The third electron miniband of a CdZnSe/ZnSe superlattice with five layers in 11.5 nm

At zero in-plane momentum, an electron's envelope u(z) has H = −(d/dz) p (d/dz) + V, with p = (38.1/m) meV nm² for a relative mass m. These model layers repeat without end:

layer | material | d (nm) | V (meV) | m
1 | ZnSe | 2.5 | 250 | 0.16
2 | Cd0.3Zn0.7Se | 3.5 | 0 | 0.14
3 | ZnSe | 0.5 | 250 | 0.16
4 | Cd0.3Zn0.7Se | 2.5 | 0 | 0.14
5 | Cd0.15Zn0.85Se | 2.5 | 120 | 0.15

Enclose miniband 3 for all Bloch vectors, in meV.

All bounds are rounded outwards (lower ones down, upper ones up). Widths, gaps and percentages come from the printed bounds.

A free (Neumann) cut lets u jump, so it can only lower the levels. A hard (Dirichlet) one forces u = 0, and can only raise them. Neither leaves any dependence on the Bloch vector. Cutting all five interfaces leaves boxes with levels V + p(jπ/d)², from j = 0 if free and j = 1 if hard. Here p ≈ 238.125, 272.14, 238.125, 272.14, 254.00 and pπ²/d² ≈ 376.03, 219.26, 9400.8, 429.75, 401.10. Rounded outwards, the free levels start 0, 0, 120, 219 and the hard ones 220, 430, 522, 627.

Cutting through the middles of layers 1 and 3 leaves two wells.

between layers | lowest free levels ≥ | lowest hard levels ≤
1 and 3 | 45.9, 233.0 | 119.3, 468.6
3 and 1 | 58.1, 209.2, 378.8 | 127.0, 326.1, 645.7

Sorted, these put miniband 3 in [209.2, 326.1] and miniband 4 above 233.0, which doesn't separate them.

Each level is certified by a count. A layer's solution with end values u and w gives ⟨H − E⟩ = a(u² + w²) − 2buw, where q = √(|E − V|/p), a = pq cot qd and b = pq/sin qd (hyperbolic if E < V). Adding these forms gives an exact Schur complement, a cyclic matrix in which neighbouring interfaces couple by −b (the last by +b if u is antiperiodic). So the levels below E number Σ ⌊qd/π⌋, over layers with E > V, plus that matrix's negative pivots (Wittrick–Williams).

By Floquet theory the bottom of miniband 3 is the third periodic level. At E = 217.6, with p and q unrounded in the later columns:

layer | E − V | q | qd | a | b
1 | −32.4 | 0.3689 | 0.922 | 120.83 | 82.98
2 | 217.6 | 0.8942 | 3.130 | −20415.43 | 20416.88
3 | −32.4 | 0.3689 | 0.184 | 481.64 | 473.56
4 | 217.6 | 0.8942 | 2.235 | −190.70 | 309.17
5 | 97.6 | 0.6199 | 1.550 | 3.32 | 157.48

From the interface before layer 1, the diagonal is 124.15, −20294.60, −19933.79, 290.94, −187.38 and the corner entry −157.48. These rounded entries have pivots 124, −20350, 550, −117, 1.3, of the same signs as the exact ones, so the count is 0 + 2 = 2 and the bottom is above 217.6.

The top of miniband 3 is the third antiperiodic level. At E = 260.2:

layer | E − V | q | qd | a | b
1 | 10.2 | 0.2070 | 0.517 | 86.59 | 99.64
2 | 260.2 | 0.9778 | 3.422 | 922.81 | −960.41
3 | 10.2 | 0.2070 | 0.103 | 474.55 | 477.10
4 | 260.2 | 0.9778 | 2.445 | −317.82 | 414.51
5 | 140.2 | 0.7429 | 1.857 | −55.61 | 196.73

From the interface before layer 1, the diagonal is 30.98, 1009.40, 1397.36, 156.73, −373.43 and the corner entry 196.73. These rounded entries have pivots 31.0, 689, 58.5, −3735, −2.6, of the same signs as the exact ones, so the count is 1 + 2 = 3 and the top is below 260.2.

Bisecting on the same count gives the levels for each choice of cut:

cut at | bottom ≥ | top ≤ | excess over the last row's width | time
every interface | 120 | 522 | 846% | –
every barrier | 209.2 | 326.1 | 175% | 0.3 s
middle of layer 1 only | 215.9 | 261.8 | 8.0% | 68 ms on average
middle of layer 2 only | 135 | 284 | 251% | –
middle of layer 3 only | 217.2 | 281.1 | 50% | –
middle of layer 4 only | 150 | 284 | 215% | –
middle of layer 5 only | 197.9 | 297.2 | 134% | –
no cut | 217.63 | 260.13 | – | 51 ms

The free cut in layer 1 loses about 1.7 at the bottom. Adding γu² just after it and subtracting γu² just before it changes nothing in the uncut crystal, but makes the bound 217.20 at γ = −16, 217.63 at γ = −32 and 215.80 at γ = −64 meV nm. These γ are chosen from the uncut crystal's edge state, as about half, once and twice its p(du/dz)/u ≈ −32.1 there.

With no cut, the bottom is also at most 217.64 and the top at least 260.12, so the width lies in [42.48, 42.50]. Miniband 2 ends in [121.94, 121.95], so the gap below lies in [95.68, 95.70]. Miniband 4 starts in [297.26, 297.27], so the gap above lies in [37.13, 37.15].